Building Bazley's bound for ¹A′, ³A′ and ³A″ in LiHeH⁴⁺ (triangle with sides R and 3R/2 at 120°, R = 1.25 bohr)

Two electrons move in the continuum around fixed nuclei: He is a distance R from Li and H is 3R/2 from it, at an angle of 120°, where R = 1.25. In atomic units Ĥ = h₁ + h₂ + 1/r₁₂, with h = −∇²/2 − 2/r_He − 3/r_Li − 1/r_H. Energies omit the nuclear repulsion, 6/1.25 + 3/1.875 + 2/2.724 ≈ 7.134. The point group is Cs, with He at (1.03, 0, 0), Li at (−0.18, −0.33, 0) and H at (−1.51, 0.99, 0). In each of the sectors ¹A′ (totally symmetric), ³A′ and ³A″ (transforming like z), the levels are E₀ ≤ E₁ ≤ …, with each multiplet counted once. Which configurations carry the lower bound on E₀?

Bounds are rounded outwards (lower ones down, upper ones up). Gaps and percentages come from the printed numbers.

The states of h below −1.34 are counted by the eigenvalues above 1 of its Birman–Schwinger kernel. Expanding that in 1518 Sturmians, with a bound on the rest, shows that eigenvalue number 15 is at most 0.972, so there are only 14: 10×a′ + 4×a″. Gaussian orbitals |i⟩ approximate those, and 6×a′ + 2×a″ more, marked °, allow for correlation. Bounds on their residuals prove h ≥ Σ eᵢ|i⟩⟨i| − 1.34(1 − P), where P projects on all 22. These are the main ones used below, with their radius about the centre of charge, their mean inverse distance from each kind of centre (which shows where they sit) and their e:

orbital | √⟨r²⟩ | ⟨1/r_He⟩ | ⟨1/r_Li⟩ | ⟨1/r_H⟩ | e
1a′ | 0.676 | 0.90 | 2.90 | 0.52 | −6.700
2a′ | 1.19 | 2.10 | 1.06 | 0.40 | −4.425
3a′ | 1.48 | 0.61 | 0.86 | 0.88 | −3.061
1a″ | 1.41 | 0.73 | 0.91 | 0.46 | −2.862
4a′ | 1.8 | 0.59 | 0.86 | 0.60 | −2.618
5a′ | 2.0 | 0.71 | 0.63 | 0.59 | −2.091
6a′ | 1.9 | 0.67 | 0.70 | 0.62 | −2.052
2a″ | 2.1 | 0.60 | 0.57 | 0.45 | −1.843
7a′ | 2.5 | 0.66 | 0.56 | 0.34 | −1.827
3a″ | 2.3 | 0.48 | 0.54 | 0.44 | −1.688
4a″ | 3.0 | 0.42 | 0.48 | 0.33 | −1.491
10a′ | 3.4 | 0.36 | 0.47 | 0.36 | −1.379
14a′° | 2.0 | 1.20 | 1.06 | 0.43 | −0.603
6a″° | 2.0 | 0.66 | 1.34 | 0.44 | −0.429
16a′° | 2.0 | 0.64 | 2.22 | 0.49 | −0.211

Without repulsion a configuration has its bare energy, the sum of its e. A state with an electron outside P is only known to lie above −6.700 − 1.34 = −8.040, a ceiling on every bound from these orbitals. Bazley's projection restores part of the repulsion: by Cauchy–Schwarz, 1/r₁₂ is at least the operator that is (Q r₁₂ Q)⁻¹ on a set Q of configurations and 0 elsewhere, so that replacement lowers every level. A bound is set either by an eigenvalue of the matrix inside Q or by something left outside. Q starts from the lowest configuration. Each later step adds the lowest one outside if that holds the bound down, and otherwise the one that gains most at that step. The first few give a certificate: with their bare energies D on a diagonal and a rounded matrix M ≥ Q r₁₂ Q, completing squares in D + M⁻¹ − x leaves as many negative ones as there are eigenvalues below x. That is done with the exact M⁻¹ and shown rounded, without terms under 0.0005, and rounding M and x can leave it a little below the table's row for the same configurations. The conclusions use each table's last row, and not these short certificates.

¹A′ has 16·17/2 (a′⊗a′) + 6·7/2 (a″⊗a″) = 157 configurations. From above, 256 correlated Gaussians give −11.7651, which leaves 1.6349 to recover from bare (1a′)².

added to Q | its bare energy | bound set by | E₀ ≥ | recovered
(1a′)² | −6.700 − 6.700 = −13.400 | Q's matrix | −12.087 | 80.3%
1a′ 2a′ | −6.700 − 4.425 = −11.125 | Q's matrix | −12.061 | 81.9%
1a′ 4a′ | −6.700 − 2.618 = −9.318 | Q's matrix | −12.040 | 83.2%
1a′ 16a′° | −6.700 − 0.211 = −6.911 | Q's matrix | −12.019 | 84.5%
1a′ 10a′ | −6.700 − 1.379 = −8.079 | Q's matrix | −12.001 | 85.6%
(2a′)² | −4.425 − 4.425 = −8.850 | Q's matrix | −11.993 | 86.1%
1a′ 3a′ | −6.700 − 3.061 = −9.761 | Q's matrix | −11.987 | 86.4%
all 157 |  | Q's matrix | −11.887 | 92.5%

For the first three, with x = −12.042:

rows of M | rows of M⁻¹, to four decimals | diagonal of D + M⁻¹ − x
0.762  −0.182  −0.159 | 1.3873  0.2018  0.1285 | 0.0293
−0.182  1.217  0.054 | 0.2018  0.8522  −0.0085 | 1.7692
−0.159  0.054  1.632 | 0.1285  −0.0085  0.6255 | 3.3495

The quadratic form is about 3.350(v₃ + 0.038v₁ − 0.003v₂)² + 1.769(v₂ + 0.114v₁)² + 0.0013v₁². Outside Q nothing is below 1a′ 3a′ at −9.761, so E₀ ≥ −12.042, against the table's −12.040.

³A′ has 16·15/2 (a′⊗a′) + 6·5/2 (a″⊗a″) = 135 configurations. From above, 256 correlated Gaussians give −10.3380, which leaves 0.7870 to recover from bare 1a′ 2a′.

added to Q | its bare energy | bound set by | E₀ ≥ | recovered
1a′ 2a′ | −6.700 − 4.425 = −11.125 | Q's matrix | −10.417 | 90.0%
1a′ 7a′ | −6.700 − 1.827 = −8.527 | Q's matrix | −10.408 | 91.1%
1a′ 14a′° | −6.700 − 0.603 = −7.303 | Q's matrix | −10.398 | 92.4%
2a′ 4a′ | −4.425 − 2.618 = −7.043 | Q's matrix | −10.393 | 93.0%
2a′ 6a′ | −4.425 − 2.052 = −6.477 | Q's matrix | −10.389 | 93.5%
2a′ 16a′° | −4.425 − 0.211 = −4.636 | Q's matrix | −10.386 | 93.9%
1a′ 6a′ | −6.700 − 2.052 = −8.752 | Q's matrix | −10.382 | 94.4%
all 135 |  | Q's matrix | −10.354 | 98.0%

For the first three, with x = −10.399:

rows of M | rows of M⁻¹, to four decimals | diagonal of D + M⁻¹ − x
1.412  −0.222  −0.157 | 0.7322  0.0877  0.0920 | 0.0062
−0.222  2.461  −0.578 | 0.0877  0.4500  0.1521 | 2.3220
−0.157  −0.578  1.800 | 0.0920  0.1521  0.6124 | 3.7084

The quadratic form is about 3.708(v₃ + 0.025v₁ + 0.041v₂)² + 2.316(v₂ + 0.036v₁)² + 0.0009v₁². Outside Q nothing is below 1a′ 3a′ at −9.761, so E₀ ≥ −10.399, against the table's −10.398.

³A″ has 16·6 (a′⊗a″) = 96 configurations. From above, 256 correlated Gaussians give −8.8087, which leaves 0.7533 to recover from bare 1a′ 1a″.

added to Q | its bare energy | bound set by | E₀ ≥ | recovered
1a′ 1a″ | −6.700 − 2.862 = −9.562 | Q's matrix | −8.889 | 89.3%
1a′ 4a″ | −6.700 − 1.491 = −8.191 | Q's matrix | −8.875 | 91.2%
1a′ 6a″° | −6.700 − 0.429 = −7.129 | Q's matrix | −8.861 | 93.1%
1a″ 4a′ | −2.862 − 2.618 = −5.480 | Q's matrix | −8.857 | 93.6%
1a′ 3a″ | −6.700 − 1.688 = −8.388 | Q's matrix | −8.854 | 94.0%
2a′ 2a″ | −4.425 − 1.843 = −6.268 | Q's matrix | −8.852 | 94.3%
1a″ 5a′ | −2.862 − 2.091 = −4.953 | Q's matrix | −8.850 | 94.5%
all 96 |  | Q's matrix | −8.827 | 97.6%

For the first three, with x = −8.862:

rows of M | rows of M⁻¹, to four decimals | diagonal of D + M⁻¹ − x
1.487  −0.361  −0.193 | 0.7209  0.1270  0.1354 | 0.0209
−0.361  2.792  −0.696 | 0.1270  0.4218  0.1893 | 1.0928
−0.193  −0.696  1.680 | 0.1354  0.1893  0.6892 | 2.4222

The quadratic form is about 2.422(v₃ + 0.056v₁ + 0.078v₂)² + 1.078(v₂ + 0.108v₁)² + 0.0008v₁². Outside Q nothing is below 1a′ 2a″ at −8.543, so E₀ ≥ −8.862, against the table's −8.861.

Taking out of the full Q every configuration with an orbital of one symmetry lowers the bounds by:

orbitals | ¹A′ | ³A′ | ³A″
a′ | 1.513 (to bare (1a′)²) | 0.771 (to bare 1a′ 2a′) | 0.735 (to bare 1a′ 1a″)
a″ | 0.018 | 0.002 | 0.735 (to bare 1a′ 1a″)

The full bounds took 10 s. In the vector that attains each (uncertified), the slack comes from the projected repulsion and from replacing h by e. Those two parts reach from the unrounded bound up to that vector's own true energy, and so need not add up to the gap to the Gaussians' upper bound. That gap is also given relative to the ionization energy (the ion's ground energy, from a separate trial function, less this level's upper bound: −6.697 + 11.765 = 5.068 for ¹A′, −6.697 + 10.338 = 3.641 for ³A′, −6.697 + 8.808 = 2.111 for ³A″).

sector | leading weights | true − projected repulsion | ⟨h₁ + h₂⟩ − bare | gap
¹A′ | (1a′)² 0.968, 1a′ 2a′ 0.020, 1a′ 4a′ 0.0035 | 1.5411 − 1.4120 = 0.1291 | 0.0107 | 0.1219 (2.4%)
³A′ | 1a′ 2a′ 0.995, 1a′ 7a′ 0.0016, 1a′ 6a′ 0.00082 | 0.7646 − 0.7553 = 0.0093 | 0.0076 | 0.0160 (0.44%)
³A″ | 1a′ 1a″ 0.976, 1a′ 4a″ 0.013, 1a′ 3a″ 0.0042 | 0.7139 − 0.6980 = 0.0159 | 0.0072 | 0.0183 (0.87%)